A lower bound worked in full for uracil (C₄H₄N₂O₂) with C1–O1 at 2.4 Å, (4e, 4o)

The model geometry is planar Cs, with these bond lengths in Å: C1–O1 1.21; C1–C2 1.45; C1–N2 1.40; C2–C3 1.34; C3–N1 1.36; C4–N1 1.38; C4–O2 1.20; C4–N2 1.37; C2–H1 1.08; C3–H2 1.08; N1–H3 1.01; N2–H4 1.01. Angles: N2–C1–C2 113°, O1–C1–C2 126°, C3–C2–C1 120°, C4–N2–C1 128°, O2–C4–N2 124°, H1–C2–C1 118°, H4–N2–C1 116°, H2–C3–C2 122°, H3–N1–C3 121°. From there C1–O1 is set to 2.4 Å, the pieces moving rigidly. H is the Coulomb Hamiltonian of 4 electrons in the 4 natural orbitals of a ¹A′ CASSCF/6-31G solution, with 27 inner orbitals (23 a′, 4 a″) kept full.

Orbitals (Cs labels; main atomic weights):
1 (a′): σ(C1–O1); O1 2p 51%, C1 2p 33%
2 (a″): π(C1–O1); O1 2p 61%, C1 2p 30%
3 (a″): π*(C1–O1); C1 2p 45%, O1 2p 39%
4 (a′): σ*(C1–O1); O1 2p 49%, C1 2p 33%

With E_pq = Σ_σ a†_pσ a_qσ, and leaving out the constant energy of the nuclei and inner orbitals, H = Σ h_pq E_pq + ½ Σ (pq|rs)(E_pq E_rs − δ_qr E_ps). The integrals below, rounded to whole millihartrees (mEh), define this finite model, whose lower bounds say nothing about the continuum. Those not related to them by permutation symmetry are zero.
h₁₁ = −1727, h₂₂ = −1576, h₃₃ = −1404, h₄₄ = −1635, h₁₄ = 203, h₂₃ = 358
(11|11) = 489, (22|22) = 455, (33|33) = 400, (44|44) = 529, (11|22) = 422, (11|33) = 395, (11|44) = 502, (22|33) = 411, (22|44) = 444, (33|44) = 415
(12|12) = 23, (13|13) = 20, (14|14) = 232, (23|23) = 216, (24|24) = 23, (34|34) = 25
(11|14) = −40, (11|23) = −75, (12|13) = 2, (12|24) = −2, (12|34) = 23, (13|24) = 21, (13|34) = 5, (14|22) = −92, (14|23) = 186, (14|33) = −23, (14|44) = −61, (22|23) = −132, (23|33) = −52, (23|44) = −91

Enclose its lowest singlet energy E by a trial state and a certificate short enough to check.

Energy bounds are rounded outwards (lower ones down, upper ones up), and floors on eigenvalues and the certificate's constant are rounded down. Gaps come from the printed energies.

The determinant Φ with occupations |2200⟩ has E₀ = 2h₁₁ + 2h₂₂ + (11|11) + (22|22) + 4(11|22) − 2(12|12) = −4020. These orthogonal functions have its spin:
E₃₂E₄₁Φ, with squared norm 4 and coupling to Φ −2(13|24) + 4(14|23) = 702
E₄₂²Φ/2, with coupling to Φ (24|24) = 23, lies −2h₂₂ + 2h₄₄ − (22|22) + (44|44) − 4(11|22) + 4(11|44) + 2(12|12) − 2(14|14) = −142 above it
E₃₁²E₄₂²Φ/4, with coupling to Φ 0
E₃₂²Φ/2, with coupling to Φ (23|23) = 216
E₄₁²Φ/2, with coupling to Φ (14|14) = 232
On Φ and these, H − E₀ has the lower triangle [0; 702, 2678; 23, −88, −142; 0, 702, 20, 481; 216, 698, 25, 232, 187; 232, 698, 23, 216, 0, 312]. The coefficients 1, −0.08, −0.11, 0.36, −0.53, −0.43 give E ≤ −4020 − 444.5535/1.6331 ≤ −4292.21. Full CI, which is numerically exact, gives E ≤ −4327.630, so the correlation energy E₀ − E is 307.630 mEh.

On 4 electrons, H is a sum over pairs of K = (h + h′)/3 + v, where h and h′ act on the pair's two electrons and v is their repulsion. A singlet has on average 3 singlet and 3 triplet pairs. Each costs at least K's lowest eigenvalue for its spin (the D condition). The normalized pair 11 has 2×(−1727)/3 + 489 = −662.3, and 12 has (−1727 − 1576)/3 + 422 ± 23. Here are K's blocks, as rounded lower triangles, each with a floor on its eigenvalues that was proved by exact elimination.
Singlet 11, 14, 22, 23, 33, 44: [−662.3; 39.1, −386.7; 23.0, −2.8, −595.7; 2.8, 44.0, −17.9, −366.3; 20.0, 7.1, 216.0, 95.2, −536.0; 232.0, 9.4, 23.0, 0, 25.0, −561.0] ≥ −850.7
Singlet 12, 13, 24, 34: [−656.0; 46.3, −628.7; −26.3, 209.0, −603.3; 207.0, 49.7, 28.3, −573.0] ≥ −857.8
Triplet 12, 13, 24, 34: [−702.0; 42.3, −668.7; 22.3, −163.0, −649.3; −165.0, −39.7, 28.3, −623.0] ≥ −860.0
Triplet 14, 23: [−850.7; 2.0, −798.3] ≥ −850.8
So E ≥ −3×857.8 − 3×860.0 = −5153.4, a gap of 268% of the correlation energy.

Holes give the Q condition. The full shell has the Fock elements F₁₁ = −1727 + 489 + 2×422 − 23 + 2×395 − 20 + 2×502 − 232 = 1125, F₂₂ = −1576 + 455 + 2×422 − 23 + 2×411 − 216 + 2×444 − 23 = 1171, F₃₃ = −1404 + 400 + 2×395 − 20 + 2×411 − 216 + 2×415 − 25 = 1177, F₄₄ = −1635 + 529 + 2×502 − 232 + 2×444 − 23 + 2×415 − 25 = 1336, F₁₄ = −131 and F₂₃ = −160, and the energy tr(h + F) = −1533. Its 4 holes have −F for h and the same repulsion, and form 3 singlet and 3 triplet pairs.
Singlet 11, 14, 22, 23, 33, 44: [−261.0; 5.2, −86.3; 23.0, −2.8, −325.7; 2.8, 44.0, −111.3, −155.7; 20.0, 7.1, 216.0, 1.9, −384.7; 232.0, −24.5, 23.0, 0, 25.0, −361.7] ≥ −586.9
Singlet 12, 13, 24, 34: [−320.3; −19.7, −352.3; −50.3, 209.0, −368.7; 207.0, 25.7, −37.7, −397.7] ≥ −592.8
Triplet 12, 13, 24, 34: [−366.3; −23.7, −392.3; 46.3, −163.0, −414.7; −165.0, −15.7, −37.7, −447.7] ≥ −593.8
Triplet 14, 23: [−550.3; 2.0, −587.7] ≥ −587.9
So E ≥ −1533 − 3×592.8 − 3×593.8 = −5092.8, a gap of 249%.

Subtracting squares first does better. Let γ_pq = ⟨E_pq⟩ and Γ_pq,rs = Σ_στ ⟨a†_pσ a†_qτ a_sτ a_rσ⟩ = Γ_qp,sr = Γ_rs,pq in a real state, so that ⟨H⟩ = Σ h_pq γ_pq + ½ Σ (pr|qs) Γ_pq,rs. ‖B‖² is ⟨B†B⟩ summed over any spin components, P†_pq = a†_p↑a†_q↓ + a†_q↑a†_p↓ (one term if p = q), T†_pq creates a normalized triplet pair, and σ_pq = a†_p σ a_q with Pauli's matrices.
s₁ = ‖E₁₄ + 0.7E₂₃ + 0.64E₄₁ + 0.61E₃₂‖² = 0.4096γ₁₁ + 0.3721γ₂₂ + 0.49γ₃₃ + γ₄₄ + 1.4096Γ₁₄,₄₁ + 0.8621Γ₂₃,₃₂ + 1.28Γ₁₁,₄₄ + 2.116Γ₁₂,₄₃ + 2.1808Γ₁₃,₄₂ + 0.854Γ₂₂,₃₃
s₂ = ‖P†₂₂ − 0.85P†₂₃ + 0.71P†₃₃ − 0.23P†₁₄‖² = 3.0549 − 0.0529γ₁₁ − 1.7225γ₂₂ − 1.2266γ₃₃ − 0.0529γ₄₄ + 2.907γ₂₃ + 0.0529Γ₁₄,₁₄ + 0.0529Γ₁₄,₄₁ + 0.5Γ₂₂,₂₂ + 0.7225Γ₂₃,₂₃ + 0.7225Γ₂₃,₃₂ + 0.25205Γ₃₃,₃₃ − 0.46Γ₁₄,₂₂ + 0.391Γ₁₄,₂₃ + 0.391Γ₁₄,₃₂ − 0.3266Γ₁₄,₃₃ − 1.7Γ₂₂,₂₃ + 0.71Γ₂₂,₃₃ − 1.207Γ₂₃,₃₃
s₃ = ‖E₁₄ + 0.65E₄₁ − 0.63E₂₂ + 0.38E₁₁‖² = 0.5669γ₁₁ + 0.3969γ₂₂ + γ₄₄ + 0.76γ₁₄ + 0.1444Γ₁₁,₁₁ − 0.4788Γ₁₂,₁₂ + 1.4225Γ₁₄,₄₁ + 0.3969Γ₂₂,₂₂ + 1.254Γ₁₁,₁₄ + 1.3Γ₁₁,₄₄ − 2.079Γ₁₂,₄₂
s₄ = ‖T†₁₄‖² = 3 − 1.5γ₁₁ − 1.5γ₄₄ + 0.5Γ₁₄,₁₄ − 0.5Γ₁₄,₄₁
s₅ = ‖E₁₄ + 0.86E₂₃ + 0.67E₃₃ + 0.63E₃₂‖² = 0.3969γ₂₂ + 1.1885γ₃₃ + γ₄₄ + 0.8442γ₂₃ + Γ₁₄,₄₁ + 1.1365Γ₂₃,₃₂ + 0.4489Γ₃₃,₃₃ + 1.26Γ₁₂,₄₃ + 1.72Γ₁₃,₄₂ + 1.34Γ₁₃,₄₃ + 1.0836Γ₂₂,₃₃ + 1.9966Γ₂₃,₃₃
s₆ = ‖P†₂₄ − 0.85P†₁₂ − 0.78P†₃₄ + 0.52P†₁₃‖² = 5.2026 − 0.9929γ₁₁ − 1.7225γ₂₂ − 0.8788γ₃₃ − 1.6084γ₄₄ + 2.5112γ₁₄ + 2.444γ₂₃ + 0.7225Γ₁₂,₁₂ + 0.7225Γ₁₂,₂₁ + 0.2704Γ₁₃,₁₃ + 0.2704Γ₁₃,₃₁ + Γ₂₄,₂₄ + Γ₂₄,₄₂ + 0.6084Γ₃₄,₃₄ + 0.6084Γ₃₄,₄₃ − 0.884Γ₁₂,₁₃ − 1.7Γ₁₂,₂₄ − 0.884Γ₁₂,₃₁ + 1.326Γ₁₂,₃₄ − 1.7Γ₁₂,₄₂ + 1.326Γ₁₂,₄₃ + 1.04Γ₁₃,₂₄ − 0.8112Γ₁₃,₃₄ + 1.04Γ₁₃,₄₂ − 0.8112Γ₁₃,₄₃ − 1.56Γ₂₄,₃₄ − 1.56Γ₂₄,₄₃
s₇ = ‖σ₂₂ + 0.6σ₂₃ − 0.4σ₁₄‖² = 3γ₂₂ + 1.08γ₃₃ + 0.48γ₄₄ + 3.6γ₂₃ − 0.32Γ₁₄,₁₄ − 0.16Γ₁₄,₄₁ − 3Γ₂₂,₂₂ − 0.72Γ₂₃,₂₃ − 0.36Γ₂₃,₃₂ + 1.6Γ₁₂,₂₄ + 0.8Γ₁₂,₄₂ + 0.96Γ₁₃,₂₄ + 0.48Γ₁₃,₄₂ − 3.6Γ₂₂,₂₃

In ⟨H⟩ − 130.3s₁ − 49.2s₂ − 25s₃ − 61.9s₄ − 32s₅ − 17s₆ − 4.6s₇, these coefficients change:
constant: −3.0549×49.2 − 3×61.9 − 5.2026×17 ≥ −424.45
γ₁₁: −1727 − 0.4096×130.3 + 0.0529×49.2 − 0.5669×25 + 1.5×61.9 + 0.9929×17 ≈ −1682.21
γ₂₂: −1576 − 0.3721×130.3 + 1.7225×49.2 − 0.3969×25 − 0.3969×32 + 1.7225×17 − 3×4.6 ≈ −1546.88
γ₃₃: −1404 − 0.49×130.3 + 1.2266×49.2 − 1.1885×32 + 0.8788×17 − 1.08×4.6 ≈ −1435.56
γ₄₄: −1635 − 130.3 + 0.0529×49.2 − 25 + 1.5×61.9 − 32 + 1.6084×17 − 0.48×4.6 ≈ −1701.71
γ₁₄: 406 − 0.76×25 − 2.5112×17 ≈ 344.31
γ₂₃: 716 − 2.907×49.2 − 0.8442×32 − 2.444×17 − 3.6×4.6 ≈ 487.85
Γ₁₁,₁₁: 244.5 − 0.1444×25 = 240.89
Γ₁₂,₁₂: 422 + 0.4788×25 − 0.7225×17 ≈ 421.69
Γ₁₂,₂₁: 23 − 0.7225×17 ≈ 10.72
Γ₁₃,₁₃: 395 − 0.2704×17 ≈ 390.4
Γ₁₃,₃₁: 20 − 0.2704×17 ≈ 15.4
Γ₁₄,₁₄: 502 − 0.0529×49.2 − 0.5×61.9 + 0.32×4.6 ≈ 469.92
Γ₁₄,₄₁: 232 − 1.4096×130.3 − 0.0529×49.2 − 1.4225×25 + 0.5×61.9 − 32 + 0.16×4.6 ≈ 9.85
Γ₂₂,₂₂: 227.5 − 0.5×49.2 − 0.3969×25 + 3×4.6 ≈ 206.78
Γ₂₃,₂₃: 411 − 0.7225×49.2 + 0.72×4.6 ≈ 378.77
Γ₂₃,₃₂: 216 − 0.8621×130.3 − 0.7225×49.2 − 1.1365×32 + 0.36×4.6 ≈ 33.41
Γ₂₄,₂₄: 444 − 17 = 427
Γ₂₄,₄₂: 23 − 17 = 6
Γ₃₃,₃₃: 200 − 0.25205×49.2 − 0.4489×32 ≈ 173.23
Γ₃₄,₃₄: 415 − 0.6084×17 ≈ 404.66
Γ₃₄,₄₃: 25 − 0.6084×17 ≈ 14.66
Γ₁₁,₁₄: −80 − 1.254×25 = −111.35
Γ₁₁,₄₄: 232 − 1.28×130.3 − 1.3×25 ≈ 32.72
Γ₁₂,₁₃: −150 + 0.884×17 ≈ −134.97
Γ₁₂,₂₄: −4 + 1.7×17 − 1.6×4.6 = 17.54
Γ₁₂,₃₁: 4 + 0.884×17 ≈ 19.03
Γ₁₂,₃₄: 42 − 1.326×17 ≈ 19.46
Γ₁₂,₄₂: −184 + 2.079×25 + 1.7×17 − 0.8×4.6 ≈ −106.81
Γ₁₂,₄₃: 372 − 2.116×130.3 − 1.26×32 − 1.326×17 ≈ 33.42
Γ₁₃,₂₄: 46 − 1.04×17 − 0.96×4.6 ≈ 23.9
Γ₁₃,₃₄: 10 + 0.8112×17 ≈ 23.79
Γ₁₃,₄₂: 372 − 2.1808×130.3 − 1.72×32 − 1.04×17 − 0.48×4.6 ≈ 12.91
Γ₁₃,₄₃: −46 − 1.34×32 + 0.8112×17 ≈ −75.09
Γ₁₄,₂₂: −4 + 0.46×49.2 ≈ 18.63
Γ₁₄,₂₃: 46 − 0.391×49.2 ≈ 26.76
Γ₁₄,₃₂: 42 − 0.391×49.2 ≈ 22.76
Γ₁₄,₃₃: 10 + 0.3266×49.2 ≈ 26.07
Γ₂₂,₂₃: −264 + 1.7×49.2 + 3.6×4.6 = −163.8
Γ₂₂,₃₃: 216 − 0.854×130.3 − 0.71×49.2 − 1.0836×32 ≈ 35.12
Γ₂₃,₃₃: −104 + 1.207×49.2 − 1.9966×32 ≈ −108.51
Γ₂₄,₃₄: −182 + 1.56×17 = −155.48
Γ₂₄,₄₃: 1.56×17 = 26.52
Sharing each, unrounded, among its equal moments gives new integrals, and a new K.
Singlet 11, 14, 22, 23, 33, 44: [−639.69; 2.42, −648.21; 23.00, 13.17, −617.70; 2.83, 24.76, −0.84, −581.97; 20.00, 18.43, 35.12, 38.26, −610.57; 32.72, −5.11, 23.00, 0, 25.00, −605.48] ≥ −663.43
Singlet 12, 13, 24, 34: [−643.96; 23.34, −633.45; 12.75, 18.41, −649.86; 26.44, 31.74, 16.83, −626.44] ≥ −663.42
Triplet 12, 13, 24, 34: [−665.39; 4.31, −664.26; 4.79, 5.50, −661.86; −6.98, −7.94, −9.69, −655.76] ≥ −669.20
Triplet 14, 23: [−667.91; 2.00, −648.79] ≥ −668.12
So E ≥ −424.45 − 3×663.43 − 3×669.20 = −4422.34, a gap of 31%, and with the short trial state −4422.34 ≤ E ≤ −4292.21.

What each square buys, with the weights optimized afresh each time:
square | E ≥ with those up to it | E ≥ with all but it
s₁ | −4624 | −4930
s₂ | −4567 | −4551
s₃ | −4499.6 | −4490.8
s₄ | −4483.1 | −4489.7
s₅ | −4449.9 | −4478.4
s₆ | −4437.2 | −4439.7
s₇ | −4420.6 | −4437.2

A semidefinite program over all squares of aa, a†a† and a†a (DQG) certifies −4334.89 (a gap of 2.4%, in 0.01 s). Adding T1 and T2′, the sums of two squares of cubic operators whose three-electron terms cancel, gives −4329.66 (a gap of 0.66%, in 0.05 s).